A band-filling lower bound for the infinite-U Hubbard model on the Kekulé honeycomb lattice at n = 5/6

Spin-½ electrons move on an infinite two-dimensional lattice with sites A, B, C, D, E and F in each cell, and the operators c are projected so that no site is doubly occupied. Each cell's bonds, with the far end's cell offset in brackets, are of two types:
  α (in hexagons): A–B, A–F, B–C, C–D, D–E, E–F, with t = 1
  β (between hexagons): A–D(1,0), B–E(0,1), F–C(1,−1), with t = 0.3
Each site has three bonds.

  H = −Σ_bonds t T_ij,

with T_ij = Σ_σ (c†_iσ c_jσ + h.c.) and n_i = n_i↑ + n_i↓. There are n = 5/6 electrons per site, or 5 per cell, and e is the ground-state energy per site. How well does Pauli's principle for the projected operators bound e?

Bounds are rounded outwards (lower ones down, upper ones up), and a tiny safety margin can shift even round values. Gaps and percentages come from the printed numbers.

All sites are equivalent, so a ground state averaged over lattice symmetries and spin rotations has ⟨n_iσ⟩ = 5/12. The projected operators obey {c_iσ, c†_jσ} = δ_ij (1 − n_i,−σ), so a level ε of the hopping matrix holds at most 7/12 of an electron of each spin. For any μ,
  e ≥ (5/6)μ + 2 avg f(ε), with f = min(0, τ) and τ = (7/12)(ε − μ),
where avg is the mean over the levels.

At wave vector k the levels solve ε⁶ − 6.27ε⁴ + (9.5643 − 1.38 cos k₁ − 1.38 cos k₂ − 1.38 cos(k₁ − k₂))ε² − 4.378729 + 1.2162 cos k₁ + 1.2162 cos k₂ − 0.18 cos(k₁ + k₂) + 1.2162 cos(k₁ − k₂) − 0.18 cos(2k₁ − k₂) − 0.18 cos(k₁ − 2k₂) = 0. Let w sum the products of t over the walks of j steps from A to each site. By j:
    1: 1 on B, F; 0.3 on D(1,0). Σw² = 2.09.
    2: 2.09 on A; 1 on C, E; 0.3 on E(0,1), C(1,−1), C(1,0), E(1,0). Σw² = 6.7281.
    3: 3.18 on B, F; 2 on D; 1.227 on D(1,0); 0.39 on F(0,1), B(1,−1); 0.3 on F(−1,1), B(0,−1), D(0,1), D(1,−1), B(1,0), F(1,0). Σw² = 26.574529.
    4: 6.7281 on A; 5.27 on C, E; 1.644 on E(0,1), C(1,−1), C(1,0), E(1,0); 0.6 on A(−1,0), A(1,0); 0.39 on A(−1,1), A(0,−1), A(0,1), A(1,−1); 0.3 on E(−1,1), C(0,−1), C(0,1), E(1,−1); 0.09 on E(1,1), C(2,−1). Σw² ≈ 113.33.
    5: 12.4913 on B, F; 10.72 on D; 5.30643 on D(1,0); 2.5272 on F(0,1), B(1,−1); 2.271 on 4 sites; 2.061 on D(0,1), D(1,−1); 0.69 on 4 sites; 0.39 on B(−1,1), F(0,−1); 0.3 on D(−1,1), D(0,−1); 0.207 on D(1,1), D(2,−1); 0.18 on D(2,0); 0.09 on 4 sites. Σw² ≈ 499.58.
The moment M_j = avg ε^j is (−1)^j w at the start, and M_2j = Σw². So M_2 = 2.09, M_4 = 6.7281, M_6 = 26.574529 and M_8 ≈ 113.33, and odd ones vanish. Numbers marked ≈ are rounded from exact fractions, which the later steps use.

A site's |t| add up to 2.3, so x = ε/2.3 lies in [−1, 1], and any polynomial p(x) ≤ f there gives a bound. It suffices that p ≤ 0 and p ≤ τ, which exact root isolation confirms. The mean of x^j is M_j/2.3^j, shown rounded where it is long.
  μ = 0.7: τ = (7/12)ε − 49/120, p = −0.48x² + 0.963x − 0.484, and 7/12 + 2(−0.484 − 0.48 × 209/529) gives e ≥ −0.7640.
  μ = 1.3: τ = (7/12)ε − 91/120, p = −0.263x⁴ − 0.347x³ − 0.076x² + 1.367x − 0.76, and 13/12 + 2(−0.76 − 0.076 × 209/529 − 0.263 × 0.240426) gives e ≥ −0.6232.
  μ = 1.2: τ = (7/12)ε − 0.7, p = 0.653x⁶ + 0.21x⁵ − 1.144x⁴ − 0.609x³ + 0.187x² + 1.421x − 0.719, and 1 + 2(−0.719 + 0.187 × 209/529 − 1.144 × 0.240426 + 0.653 × 0.179514) gives e ≥ −0.6059.
For the last, with each entry rounded from its exact value:
ε | τ | f | p
−2.3 | −2.042 | −2.042 | −2.045
−1.725 | −1.706 | −1.706 | −1.718
−1.15 | −1.371 | −1.371 | −1.374
−0.575 | −1.035 | −1.035 | −1.058
0 | −0.700 | −0.700 | −0.719
0.575 | −0.365 | −0.365 | −0.366
1.15 | −0.029 | −0.029 | −0.093
1.725 | 0.306 | 0 | −0.001
2.3 | 0.642 | 0 | −0.001

Upper bounds come from trial states. Uncorrelated sites, filled at random, have energy 0. A Fermi sea with one fixed spin direction on each site (a net spin of 0.42 per site) gives e ≤ −0.3404. Separate strips holding 7/9 of the bonds, in matrix-product states of bond dimension 50, give e ≤ −0.3361. A gap is the distance from a lower bound to −0.3404, relative to the energy 0.3404 gained over the uncorrelated sites.

Higher degrees use longer walks:
highest degree allowed | μ | lower bound | gap | seconds
2 | 0.7 | −0.7640 | 124% | 0.1
4 | 1.3 | −0.6232 | 83% | <0.1
6 | 1.2 | −0.6059 | 78% | 0.1
8 | 1.1 | −0.5829 | 71% | 0.1
12 | 1.08 | −0.5699 | 67% | 0.2
16 | 1.07 | −0.5674 | 67% | 0.3
24 | 1.1 | −0.5651 | 66% | 0.5

Without the projection, the degree-24 bound on the free band is −1.2217, a gap of 259%. The table's last row closes 75% of that.

Anderson's bound instead spreads one cell of H − μN over equivalent terms of an operator h on the sites A00 B00 C00 D01 E01 F01, numbered from 1, and takes its lowest level over all particle numbers. Sites are named by position, so B10 is site B of cell (1,0). The best weights, at μ = 1.88, round to
  h = −6(T_12 + T_23 + T_45 + T_56)/4 − 0.9 T_25 − 4.32(n_1 + n_3 + n_4 + n_6)/4 − 6.96(n_2 + n_5)/2.
With 0, 1, 2, … electrons the lowest levels are about 0.00, −5.42, −9.51, −10.67, −11.692, −11.700, −11.28. The proved minimum gives e ≥ [−11.7001 + 1.88 × 5]/6 ≥ −0.3834.
Below, n varies, and new upper bounds are from mean-field states.
n | no projection | degree 24 | cluster | upper bound
1/8 | −0.2738 | −0.2729 | −0.2876 | −0.2609
1/4 | −0.5238 | −0.5185 | −0.5364 | −0.4428
1/2 | −0.8882 | −0.8014 | −0.7417 | −0.6761
3/4 | −1.1481 | −0.7456 | −0.5364 | −0.4428
5/6 | −1.2217 | −0.5651 | −0.3834 | −0.3404
7/8 | −1.2570 | −0.4631 | −0.2876 | −0.2609
The cluster beats the degree-24 bound at n = 1/2, 3/4, 5/6 and 7/8.

Result: −0.3834 ≤ e ≤ −0.3404, a gap of 13%. The lower bound comes from the cluster, as worked above.